The saturation field of the spin-(3/2, ½, 1) Heisenberg diamond chain with bonds between its nodes

Each cell n ∈ ℤ has spins aₙ, bₙ and cₙ of lengths 3/2, ½ and 1 (ħ = 1), and

H = H₀ − h Sᶻ_total, with H₀ = Σₙ [aₙ·bₙ + aₙ·cₙ + bₙ·aₙ₊₁ + cₙ·aₙ₊₁ + 2 bₙ·cₙ − 2 aₙ·aₙ₊₁].

Bracket h_sat, the least h at which the polarized state is a ground state.

Upper bounds are rounded up, after adding a tiny safety margin.

The polarized state has ⟨H₀⟩ = 2 × 3/4 + 2 × 3/2 + 2 × 1/2 − 2 × 9/4 = 1 per cell. A magnon (one spin lowered by a step) of momentum k costs an eigenvalue of h + T, where the Hermitian matrix T has

T_aa = 3 − 6 cos k, T_bb = −5, T_cc = −4, T_ab = 0.5√3 (1 + e^(−ik)), T_ac = 0.5√6 (1 + e^(−ik)), T_bc = √2.

With u = cos k, det(h + T) = (h − 6)(h² − 6uh + 13.5u − 13.5). The largest root in h is the same at every k (a flat band). Below it a magnon lowers the energy, so h_sat ≥ h₁ = 6.

For each spin let ν = s − Sᶻ and β = S⁺/√(2s). Then, summing the quadratic form over sites, H = const + β†(h + T)β + V, with

V = Σₙ [ν(aₙ)ν(bₙ) + ν(aₙ)ν(cₙ) + ν(bₙ)ν(aₙ₊₁) + ν(cₙ)ν(aₙ₊₁) + 2 ν(bₙ)ν(cₙ) − 2 ν(aₙ)ν(aₙ₊₁) + (h + 3) ν(aₙ)(ν(aₙ) − 1)/3 + (h − 4) ν(cₙ)(ν(cₙ) − 1)/2].

At h = 6, with |A|² = A†A, β†(h + T)β = Σₙ [(1/4) |a⁺ₙ + 2b⁺ₙ + 2c⁺ₙ + a⁺ₙ₊₁|² + (5/4) |a⁺ₙ − a⁺ₙ₊₁|²]. Magnons attract through ν(aₙ)ν(aₙ₊₁), so h₁ might not suffice.

From above, H is the sum of the translates of

K = a₁·b₁ + a₁·c₁ + b₁·a₂ + c₁·a₂ + 2 b₁·c₁ − 2 a₁·a₂ − h[(1/2) (aᶻ₁ + aᶻ₂) + bᶻ₁ + cᶻ₁],

whose polarized state lies below all its states with 1, 2, 3 and 4 magnons beyond h ≈ 6.00000, 5.333, 4.699 and 4.138 respectively (no larger number needs more than the highest of these), so h_sat ≤ 6.00001.

So 6 ≤ h_sat ≤ 6.00001, which is within 0.00001 of h₁.

With coupling g on aₙ·aₙ₊₁, the cluster a₁…c₂ confirms each h₁ as h_sat to 0.00001:

g | h₁ | reached at
each of −0.5, −1, −3, −4 and −6 | 6 | every k